Kerr modes with frequency doubling on an infinite sawtooth chain

The a are boson annihilation operators, with no limit on the numbers n = a†a. H is the sum of h over all shifts of the site numbers by multiples of 2. Enclose the ground-state energy per cell, e₀, for
  (a) h = −4a₁†a₁ − 8a₂†a₂ + 3a₁†²a₁² + a₂†²a₂² − (2a₁² + 2a₂² + 4a₂†²a₁ + a₃†²a₁ + a₃†²a₂ + h.c.)
  (b) h = −2a₁†a₁ − 2a₂†a₂ + 3a₁†²a₁² + a₂†²a₂² − (12a₁² + 2a₂² + a₂†²a₁ + a₃†²a₁ + 2a₃†²a₂ + h.c.)
  (c) h = 4a₁†a₁ + 4a₂†a₂ + 3a₁†²a₁² + a₂†²a₂² − (2a₁² + 3a₂² + 2a₂†²a₁ + 6a₃†²a₁ + 2a₃†²a₂ + h.c.)
  (d) h = −8a₁†a₁ + 6a₂†a₂ + 3a₁†²a₁² + 3a₂†²a₂² − (6a₁² + 6a₂² + 4a₂†²a₁ + 2a₃†²a₁ + 3a₃†²a₂ + h.c.)

Bounds are rounded outwards (lower ones down, upper ones up). Percentages come from the rounded numbers as printed.

(a) With |A|² = A†A, put each term that changes the n's into a square:
  (2/3)|6a₁ − a₂²|² = 24a₁†a₁ + (2/3)a₂†²a₂² − (4a₂†²a₁ + h.c.)
  (1/3)|3a₁ − a₃²|² = 3a₁†a₁ + (1/3)a₃†²a₃² − (a₃†²a₁ + h.c.)
  (1/6)|3a₂ − 2a₃²|² = (3/2)a₂†a₂ + (2/3)a₃†²a₃² − (a₃†²a₂ + h.c.)
  (1/4)|−8 + a₁²|² = 16 + (1/4)a₁†²a₁² − (2a₁² + h.c.)
  (1/6)|−12 + a₂²|² = 24 + (1/6)a₂†²a₂² − (2a₂² + h.c.)
Since a†²a² = n(n − 1), what is left, up to shifts, is −40 and a function of each whole number n:
  (7/4)n₁(n₁ − 1) − 31n₁ ≥ −153, at n₁ = 9
  (1/6)n₂(n₂ − 1) − (19/2)n₂ ≥ −841/6, at n₂ = 29
The squares are nonnegative, so adding all this gives e₀ ≥ −1999/6 ≥ −333.1667.

For an upper bound, take coherent states with α = (3, 4.5) in every cell, which replace each a and a† by its α. Then ⟨h⟩ = −4·9 − 8·20.25 + 3·81 + 410.0625 − 4·9 − 4·20.25 − 8·60.75 − 2·27 − 2·40.5 = −282.9375.

Hence −333.1667 ≤ e₀ ≤ −282.9375, a gap of 18% of the trial energy's depth below the vacuum (at 0).

(b) Take
  (1/3)|3a₁ − a₂²|² = 3a₁†a₁ + (1/3)a₂†²a₂² − (a₂†²a₁ + h.c.)
  (1/3)|3a₁ − a₃²|² = 3a₁†a₁ + (1/3)a₃†²a₃² − (a₃†²a₁ + h.c.)
  (2/3)|3a₂ − a₃²|² = 6a₂†a₂ + (2/3)a₃†²a₃² − (2a₃†²a₂ + h.c.)
  (3/2)|−8 + a₁²|² = 96 + (3/2)a₁†²a₁² − (12a₁² + h.c.)
  (2/9)|−9 + a₂²|² = 18 + (2/9)a₂†²a₂² − (2a₂² + h.c.)
What is left, up to shifts, is −114 and
  (1/2)n₁(n₁ − 1) − 8n₁ ≥ −36, at n₁ = 8
  (4/9)n₂(n₂ − 1) − 8n₂ ≥ −40, at n₂ = 9
So e₀ ≥ −190.

For an upper bound, take coherent states with α = (3, 3) in every cell. Then ⟨h⟩ = −2·9 − 2·9 + 3·81 + 81 − 24·9 − 4·9 − 2·27 − 2·27 − 4·27 = −180.

Hence −190 ≤ e₀ ≤ −180, a gap of 5.6% of the trial energy's depth below the vacuum (at 0).

(c) Take
  (2/3)|3a₁ − a₂²|² = 6a₁†a₁ + (2/3)a₂†²a₂² − (2a₂†²a₁ + h.c.)
  (3/2)|4a₁ − a₃²|² = 24a₁†a₁ + (3/2)a₃†²a₃² − (6a₃†²a₁ + h.c.)
  (1/2)|4a₂ − a₃²|² = 8a₂†a₂ + (1/2)a₃†²a₃² − (2a₃†²a₂ + h.c.)
  (1/6)|−12 + a₁²|² = 24 + (1/6)a₁†²a₁² − (2a₁² + h.c.)
  (1/4)|−12 + a₂²|² = 36 + (1/4)a₂†²a₂² − (3a₂² + h.c.)
What is left, up to shifts, is −60 and
  (5/6)n₁(n₁ − 1) − 26n₁ ≥ −216, at n₁ = 16
  (1/12)n₂(n₂ − 1) − 4n₂ ≥ −50, at n₂ = 24
So e₀ ≥ −326.

For an upper bound, take coherent states with α = (4, 3.5) in every cell. Then ⟨h⟩ = 4·16 + 4·12.25 + 3·256 + 150.0625 − 4·16 − 6·12.25 − 4·49 − 12·64 − 4·56 = −294.4375.

Hence −326 ≤ e₀ ≤ −294.4375, a gap of 11% of the trial energy's depth below the vacuum (at 0).

(d) Take
  (4/3)|3a₁ − a₂²|² = 12a₁†a₁ + (4/3)a₂†²a₂² − (4a₂†²a₁ + h.c.)
  (2/3)|3a₁ − a₃²|² = 6a₁†a₁ + (2/3)a₃†²a₃² − (2a₃†²a₁ + h.c.)
  (3/4)|4a₂ − a₃²|² = 12a₂†a₂ + (3/4)a₃†²a₃² − (3a₃†²a₂ + h.c.)
  (1/2)|−12 + a₁²|² = 72 + (1/2)a₁†²a₁² − (6a₁² + h.c.)
  (6/5)|−5 + a₂²|² = 30 + (6/5)a₂†²a₂² − (6a₂² + h.c.)
What is left, up to shifts, is −102 and
  (13/12)n₁(n₁ − 1) − 26n₁ ≥ −169, at n₁ = 12
  (7/15)n₂(n₂ − 1) − 6n₂ ≥ −112/5, at n₂ = 7
So e₀ ≥ −1467/5 = −293.4.

For an upper bound, take coherent states with α = (3.2, 2.8) in every cell. Then ⟨h⟩ = −8·10.24 + 6·7.84 + 3·104.8576 + 3·61.4656 − 12·10.24 − 12·7.84 − 8·25.088 − 4·32.768 − 6·28.672 = −256.6784.

Hence −293.4 ≤ e₀ ≤ −256.6784, a gap of 14% of the trial energy's depth below the vacuum (at 0).